How low can the lattice energy of rigid-ion MgClI be, over all crystal structures?

Ions are modelled as classical hard spheres with central point charges: Mg²⁺ of radius 0.7 Å, Cl⁻ of radius 1.8 Å and I⁻ of radius 2.2 Å. Two ions that don't overlap have the energy Z_i Z_j/r, with r in Å, so the unit is e²/(4πε₀ Å), about 14.4 eV. The radii only define a model, which needn't reproduce a real compound. Bound E₀, the infimum of the Ewald energy per formula unit over all periodic arrangements with the composition MgClI, at any density and with any cell.

Bounds are rounded outwards (lower ones down, upper ones up), and the separate crystals' energies up. Gaps come from the printed bounds, as does the final percentage saved, which is rounded up.

Onsager spreads each charge over its ion's surface. By Newton's theorem no pair energy changes, and the total with the self-energies Z²/(2R) is a nonnegative field energy. So E₀ ≥ −(4/0.7 + 1/1.8 + 1/2.2)/2 ≈ −(5.7143 + 0.5556 + 0.4545)/2 ≥ −3.37. Shells of like sign may overlap, since that only lowers their repulsion. So the cations' shells can grow by δ if the anions' shrink by δ. The best δ solves 4/(0.7 + δ)² = 1/(1.8 − δ)² + 1/(2.2 − δ)², and δ = 0.85 gives E₀ ≥ −(4/1.55 + 1/0.95 + 1/1.35)/2 ≈ −(2.58065 + 1.05263 + 0.74074)/2 ≥ −2.188.

The contact distances are Mg–Mg 1.4, Mg–Cl 2.5, Mg–I 2.9, Cl–Cl 3.6, Cl–I 4, I–I 4.4, and the radius ratios are 0.39 and 0.32. Each structure type (or its antitype) below has its free parameters tuned within a range and is shrunk until ions touch. Only the nearest shells are listed.
type | Cl around Mg | I around Mg | touching, to 0.5% | volume (Å³) | E, at most
PbFCl (c/a = 1.71) | 4 at 2.87, 8 at 5.85 | 4 at 4.01, 1 at 4.30 | Cl–Cl, Cl–I, I–I | 113 | −1.5048
half-Heusler | 4 at 3.46, 12 at 6.63 | 4 at 3.46, 12 at 6.63 | Cl–I | 128 | −1.4545
The first is P4/nmm (origin choice 1) with a = 5.096 and c/a = 1.709, Mg at (0, 1/2, 0.152), Cl at (0, 0, 0), I at (0, 1/2, 0.646). Separate crystals, (1/2) MgCl₂ (rutile type, −1.8689 each) + (1/2) MgI₂ (ideal cristobalite type, −1.5356 each), give −1.7022, which is lower.
The PbFCl type lies 0.6832 above the better smearing bound. No shells overlap in it, so all of that is field energy.

More generally, replace each pair energy by a smooth h_ij(r) that is no larger beyond contact. If the matrix of Fourier transforms ĥ_ij(k) is positive semidefinite, the sum of h over all pairs and self-pairs is a sum of squares over k, so E₀ ≥ −[h_MgMg(0) + h_ClCl(0) + h_II(0)]/2. A semidefinite program takes h_ij as a Gaussian-smoothed pair energy plus a polynomial in r² times a Gaussian, and interval arithmetic verifies it. Its dual is the relaxed optimum, a set of neighbour shells (uncertified, and counted only above 0.02 neighbours) that no crystal need have. Gaps are relative to the best lattice energy found.
method | Cl touching Mg | I touching Mg | h_MgMg(0), h_ClCl(0), h_II(0) | lower bound | gap | seconds (per Gaussian width)
ionic radii | – | – | 5.714, 0.556, 0.455 | −3.37 | 98% | –
shifted radii | – | – | 2.581, 1.053, 0.741 | −2.188 | 29% | –
degree 3 | 3.23 | 3.71 | 1.911, 1.037, 0.781 | −1.865 | 9.6% | 1.7
degree 7 | 3.14 | 2.64 | 1.879, 1.009, 0.723 | −1.806 | 6.1% | 1.8
degree 15 | 3.1 | 2.56 | 1.8696, 1.0099, 0.7182 | −1.7989 | 5.7% | 4.1
degree 23 | 3.09 | 2.56 | 1.8696, 1.0099, 0.7181 | −1.7988 | 5.7% | 5.4
So −1.7988 ≤ E₀ ≤ −1.7022.

nearest shells | relaxed optimum | PbFCl type
Mg around Mg | 9.7 at 4.81, 5.29 at 5.96 | 4 at 4.47, 4 at 5.10
Cl around Mg | 3.09 at 2.50, 11.1 at 5.06 | 4 at 2.87, 8 at 5.85
I around Mg | 2.56 at 2.90, 8.11 at 5.48 | 4 at 4.01, 1 at 4.30
Cl around Cl | 6.52 at 3.60, 10.3 at 5.53 | 4 at 3.60, 4 at 5.10
I around Cl | 8.19 at 4.00, 1.55 at 5.95 | 4 at 4.00, 4 at 6.18
I around I | 1.38 at 4.40, 10.8 at 6.37 | 4 at 4.41, 4 at 5.10
Without the hard cores between like charges, the bound falls to −1.962, and the optimum has Cl–Cl pairs at 2.50, Cl–I pairs at 3.05 and I–I pairs at 3.62.

So forming MgClI from the separate crystals above can save at most 5.7% of their lattice energy.